The Neumann gap of a hexomino

· A · · ·
B C D E F

With ∂ψ/∂n = 0 on the boundary of these 6 unit squares, the continuum −∇² has λ₁ = 0. Bound λ₂. Where does the comparison with a graph lose?

Bounds are rounded outwards (lower ones down, upper ones up). Widths come from the printed bounds.

Let m be the mean of ψ on a square. Over adjacent pairs, Σ(m − m′)² ≤ ∫|∇ψ|², and the variance within the squares is at most ∫|∇ψ|²/π². Adding the variances between and within them gives 1/λ₂ ≤ 1/a + 1/π², where a is the gap of the squares' graph Laplacian.

The graph is a tree. Join every pair of squares by its path. By Cauchy–Schwarz, 6/a is at most the largest total length of the paths through one link.

link | smaller side | sizes | each side's summed distances to it | total length
CD | ABC | 3, 3 | 2, 3 | 3×3 + 3×2 + 3×3 = 24
DE | EF | 2, 4 | 1, 5 | 2×4 + 4×1 + 2×5 = 22
EF | F | 1, 5 | 0, 9 | 5 + 9 = 14
AC | A | 1, 5 | 0, 7 | 5 + 7 = 12
BC | B | 1, 5 | 0, 7 | 5 + 7 = 12

So a ≥ 1/4 and λ₂ ≥ 0.243. The Laplacian has the diagonal (1, 1, 3, 2, 2, 1). With 0.324 taken off it, the pivots are 0.676, 0.676, −0.283, 5.21, 1.48, 0.0023. Only C's is negative, so a > 0.324 and λ₂ ≥ 0.313. From above, try a bilinear ψ with these corner values:

  · −12 −13   ·   ·   ·
−16 −13  −7   8  19  23
−16 −13  −4   8  19  23

Summed from A to F, ∫|∇ψ|² = (124 + 54 + 360 + 1116 + 726 + 96)/6 = 1238/3, ∫ψ² = (4606 + 7596 + 3258 + 612 + 6924 + 15924)/36 = 9730/9 and ∫ψ = 3/4. Without its mean, ψ gives λ₂ ≤ 0.382. On triangles of diameter h, Crouzeix–Raviart elements with Liu's correction, and conforming linear ones, give these lower and upper bounds:

h | edges | lower | upper | width/upper | time
1 | 43 | 0.337 | 0.382 | 12% | 5 ms
1/2 | 158 | 0.350 | 0.367 | 4.6% | 8 ms
1/4 | 604 | 0.3551 | 0.3613 | 1.7% | 20 ms
1/8 | 2360 | 0.3569 | 0.3594 | 0.70% | 70 ms (also bounding λ₃ to λ₆)

Test each step on an accurate normalized trial state, of energy 0.3581 (uncertified). Its Σ(m − m′)² is 0.320, which is 89% of that energy. Its means carry 97.2% of the norm, and their Rayleigh quotient on the graph is 0.329, against a ≈ 0.325. The largest jumps in m are 0.36 at DE, 0.33 at CD, 0.22 at EF and 0.16 at BC.